Local energies for the quantum Fredrickson–Andersen model on the complete bipartite graph of 3 + 3 sites

The bonds ⟨ij⟩ are 1–4, 1–5, 1–6, 2–4, 2–5, 2–6, 3–4, 3–5, 3–6. Each site is 0 or 1 (excited, at energy δ), and at least one is excited. A site flips with amplitude −g times its number of excited neighbours. Enclose the lowest eigenvalue E₀ for
  (a) g = 3; δ = 8
  (b) g = 2; δ = 3

Bounds are rounded outwards (lower ones down, upper ones up). Percentages come from the rounded numbers as printed.

(a) No off-diagonal element is positive, so by Perron–Frobenius some ground state is nonnegative and has every symmetry. Up to the site permutations (1 4 2 5 3 6) and (1 2), the amplitudes (with their weights) are ψ₁ on 100000 (6), ψ₂ on 110000 (6), ψ₃ on 100100 (9), ψ₄ on 111000 (2), ψ₅ on 110100 (18), ψ₆ on 111100 (6), ψ₇ on 110110 (9), ψ₈ on 111110 (6), ψ₉ on 111111 (1). The weight w counts the configurations that share an amplitude. H is symmetric for the squared norm Σ wψ², and ⟨H⟩ = Σ wψ(Hψ)/Σ wψ². On the amplitudes, H acts as
  (Hψ)₁ = 8ψ₁ − 9ψ₃
  (Hψ)₂ = 16ψ₂ − 18ψ₅
  (Hψ)₃ = −6ψ₁ + 16ψ₃ − 12ψ₅
  (Hψ)₄ = 24ψ₄ − 27ψ₆
  (Hψ)₅ = −6ψ₂ − 6ψ₃ + 24ψ₅ − 3ψ₆ − 12ψ₇
  (Hψ)₆ = −9ψ₄ − 9ψ₅ + 32ψ₆ − 18ψ₈
  (Hψ)₇ = −24ψ₅ + 32ψ₇ − 12ψ₈
  (Hψ)₈ = −18ψ₆ − 18ψ₇ + 40ψ₈ − 9ψ₉
  (Hψ)₉ = −54ψ₈ + 48ψ₉
The row sums are −1, −2, −2, −3, −3, −4, −4, −5, −6, so E₀ ≥ −6 (Gershgorin).

For any positive ψ, the lowest level is a weighted average of the entry-by-entry ratios Hψ/ψ, as the overlap of ψ with that nonnegative ground state shows. So the least ratio is a lower bound (Barta), while ⟨H⟩ is an upper bound. ψ = (6, 9, 8, 12, 10, 12, 11, 13, 14) gives Hψ = (−24, −36, −28, −36, −30, −48, −44, −20, −30), with ratios of about −4, −4, −3.5, −3, −3, −4, −4, −1.54, −2.14. The least gives E₀ ≥ −4, and ⟨H⟩ = (−864 − 1944 − 2016 − 864 − 5400 − 3456 − 4356 − 1560 − 420)/(216 + 486 + 576 + 288 + 1800 + 864 + 1089 + 1014 + 196) ≤ −3.1980.

ψ = (35, 50, 44, 62, 53, 62, 58, 64, 68) gives Hψ = (−116, −154, −142, −186, −174, −203, −184, −212, −192), with ratios of about −3.31, −3.08, −3.23, −3, −3.28, −3.27, −3.17, −3.31, −2.82. The least gives E₀ ≥ −116/35 ≥ −3.3143, and ⟨H⟩ = (−24360 − 46200 − 56232 − 23064 − 165996 − 75516 − 96048 − 81408 − 13056)/(7350 + 15000 + 17424 + 7688 + 50562 + 23064 + 30276 + 24576 + 4624) ≤ −3.2225.

Hence −3.3143 ≤ E₀ ≤ −3.2225, a gap of 0.82% of the trial energy's depth below the best unsymmetrized configuration (at 8). Numerically (uncertified) E₀ ≈ −3.2229, so the lower bound has over 99% of the slack.

(b) Now
  (Hψ)₁ = 3ψ₁ − 6ψ₃
  (Hψ)₂ = 6ψ₂ − 12ψ₅
  (Hψ)₃ = −4ψ₁ + 6ψ₃ − 8ψ₅
  (Hψ)₄ = 9ψ₄ − 18ψ₆
  (Hψ)₅ = −4ψ₂ − 4ψ₃ + 9ψ₅ − 2ψ₆ − 8ψ₇
  (Hψ)₆ = −6ψ₄ − 6ψ₅ + 12ψ₆ − 12ψ₈
  (Hψ)₇ = −16ψ₅ + 12ψ₇ − 8ψ₈
  (Hψ)₈ = −12ψ₆ − 12ψ₇ + 15ψ₈ − 6ψ₉
  (Hψ)₉ = −36ψ₈ + 18ψ₉
The row sums are −3, −6, −6, −9, −9, −12, −12, −15, −18, so E₀ ≥ −18.

ψ = (1, 2, 2, 4, 3, 4, 4, 5, 6) gives Hψ = (−9, −24, −16, −36, −29, −54, −40, −57, −72), with ratios of about −9, −12, −8, −9, −9.67, −13.5, −10, −11.4, −12. The least gives E₀ ≥ −27/2 = −13.5, and ⟨H⟩ = (−54 − 288 − 288 − 288 − 1566 − 1296 − 1440 − 1710 − 432)/(6 + 24 + 36 + 32 + 162 + 96 + 144 + 150 + 36) = −3681/343 ≤ −10.7317.

ψ = (3, 6, 5, 13, 8, 14, 11, 16, 20) gives Hψ = (−21, −60, −46, −135, −88, −150, −124, −180, −216), with ratios of about −7, −10, −9.2, −10.38, −11, −10.71, −11.27, −11.25, −10.8. The least gives E₀ ≥ −124/11 ≥ −11.2728, and ⟨H⟩ = (−378 − 2160 − 2070 − 3510 − 12672 − 12600 − 12276 − 17280 − 4320)/(54 + 216 + 225 + 338 + 1152 + 1176 + 1089 + 1536 + 400) ≤ −10.8739.

Hence −11.2728 ≤ E₀ ≤ −10.8739, a gap of 2.9% of the trial energy's depth below the best unsymmetrized configuration (at 3). Numerically E₀ ≈ −10.9043, so the lower bound has 92% of the slack.